Band minimum with Rashba spin–orbit coupling, in a hexagonal lattice with plane group p6mm

A spin-½ particle in the infinite plane has H = p² + 0.8 p₁σy − 0.8 p₂σx + V, where p₁ and p₂ are the components of −i∇ along ∇x and across it (on the side of ∇y), and

V = 0.3 C₁
C₁ = cos x + cos y + cos(x − y)

The coordinates are the phases bᵢ·r of the cell's reciprocal basis, so ∇² = ∂x² + ∂x∂y + ∂y², with energies in units of ħ²b₁²/2m. Reciprocal vectors G = (h, j) have integer entries, and |G|² = h² + hj + j². Bound its least energy E₁ over all Bloch vectors.

Bounds are rounded outwards (lower ones down, upper ones up), and squared distances are rounded up. Percentages come from the printed numbers.

Term by term V ≥ −(0.3×3) = −0.9, and subdividing the cell proves V ≥ v = −0.451. First bound E₀, the least energy of p² + V, whose eigenfunction is positive and so fully symmetric.

function | t = p² | mean square
f₁ = 1 | 0 | 1
f₂ = cos x + cos y + cos(x − y) | 1 | 3/2
f₃ = cos(2x − y) + cos(x − 2y) + cos(x + y) | 3 | 3/2
f₄ = cos 2x + cos 2y + cos(2x − 2y) | 4 | 3/2

C₁f₁ = f₂
Vf₁ = 0.3 f₂
C₁f₂ = (3/2) f₁ + f₂ + f₃ + (1/2) f₄
Vf₂ = 0.45 f₁ + 0.3 f₂ + 0.3 f₃ + 0.15 f₄

Orthogonal to f₁ and f₂, p² + V ≥ t + v ≥ 3 − 0.451 = 2.549. So E = −0.1 is a lower bound if the Schur complement of p² + V − E on f₁ and f₂ is nonnegative. Each other function lowers that by at most the product of its couplings over t + v − E, which leaves [[a, b], [b, c]], with
a = 0.1
c = 2.1 − 0.135/2.649 − 0.03375/3.649 ≥ 2.0397
b = 0.45
As a > 0 and ac ≥ b², E₀ ≥ −0.1. From above, f₁ + u f₂ has energy (0.9 u + 1.95 u²)/(1 + 1.5 u²), and u = −0.21 gives E₀ ≤ −0.096. More functions give −0.0989 ≤ E₀ ≤ −0.0988.

Without V the least energy is min [p² − 0.8 |p|] = −0.16, so E₁ ≥ −0.611. Multiplying the minimizing spinor plane wave by that eigenfunction gives E₁ ≤ E₀ − 0.16 ≤ −0.258. Completing squares, H = (p₁ + 0.4σy)² + (p₂ − 0.4σx)² − 0.32 + V. A gauge field, even a matrix one, can't bring the kinetic energy below that of the spinor's modulus, so this diamagnetic inequality gives E₁ ≥ E₀ − 0.32 ≥ −0.419. Or give a share s of p² to the spin terms and the rest to V, and add the two parts' least energies. These rows include the best of s = 0.1, 0.2, …, 0.9:

s | spin part ≥ | lattice part ≥ | E₁ ≥
0.5 | −0.320 | −0.152 | −0.472
0.7 | −0.229 | −0.192 | −0.421
0.9 | −0.178 | −0.271 | −0.449

V's symmetries, with the spin turned to match, and time reversal leave 1/12 of the zone, a triangle with corners Γ = (0, 0), M = (1/2, 0) and K = (1/3, 1/3). Keep 74 spinor waves, and use H ≥ p² − 0.8 |p| − 0.451 on the rest, with |p| ≥ |G| − max |k|, in a Schur complement at energy 0.4, to get a lower matrix. Cut the domain into cells, and let μ be the lower matrix's least eigenvalue at k, which is at most the lowest band there. For any point c, μ − |k − c|² is concave in k, so its least value at the corners bounds the whole cell. With rounded entries, eight triangles give E₁ ≥ −0.318:

corners | μ there | c | squared distance to c | least difference
Γ, M, (1/6, 1/6) | −0.152, −0.279, −0.277 | (0.34, 0.08) | 0.150, 0.020, 0.023 | −0.302
(1/6, 1/6), (1/3, 1/12), (1/4, 1/4) | −0.277, −0.289, −0.305 | (0.26, 0.23) | 0.019, 0.017, 0.001 | −0.306
(1/4, 1/4), (1/3, 1/12), (1/3, 5/24) | −0.305, −0.289, −0.308 | (0.32, 0.22) | 0.004, 0.018, 0.001 | −0.309
(1/4, 1/4), (1/3, 5/24), K | −0.305, −0.308, −0.315 | (0.32, 0.31) | 0.013, 0.010, 0.002 | −0.318
(1/3, 1/12), (5/12, 1/6), (1/3, 5/24) | −0.289, −0.305, −0.308 | (0.35, 0.2) | 0.016, 0.004, 0.001 | −0.309
(1/3, 1/12), M, (5/12, 1/6) | −0.289, −0.279, −0.305 | (0.41, 0.16) | 0.018, 0.020, 0.001 | −0.307
(1/3, 5/24), (3/8, 1/4), K | −0.308, −0.313, −0.315 | (0.33, 0.3) | 0.009, 0.003, 0.002 | −0.317
(1/3, 5/24), (5/12, 1/6), (3/8, 1/4) | −0.308, −0.305, −0.313 | (0.37, 0.25) | 0.005, 0.006, 0.001 | −0.314

Ritz's value at K gives E₁ ≤ −0.314646. The slack is the distance to the best upper bound, as a share of E₀ − E₁ ≈ 0.216. Now bisect the worst cell repeatedly, each half keeping its parent's bound if that is better. Here the corner values and distances aren't rounded.

method | E₁ ≥ | slack | time
diamagnetic | −0.419 | 48% | –
sharing, s = 0.7 | −0.421 | 49% | –
one triangle | −0.337 | 10% | 6 ms
eight triangles | −0.3162 | 0.72% | 68 ms
30 triangles | −0.314649 | 0.0014% | 0.3 s

So −0.314649 ≤ E₁ ≤ −0.314646. At Γ the band is at least −0.152, so the minimum isn't there. The spin terms gain between 1.34 and 1.35 times what they do without V. At other couplings:

spin–orbit terms times | E₀ − E₁ | without V | a near-best k
0.5 | [0.045, 0.046] | 0.040 | (0.13, 0.11)
1 | [0.215, 0.216] | 0.160 | (0.33, 0.33)
1.5 | [0.454, 0.455] | 0.360 | (0.33, 0.33)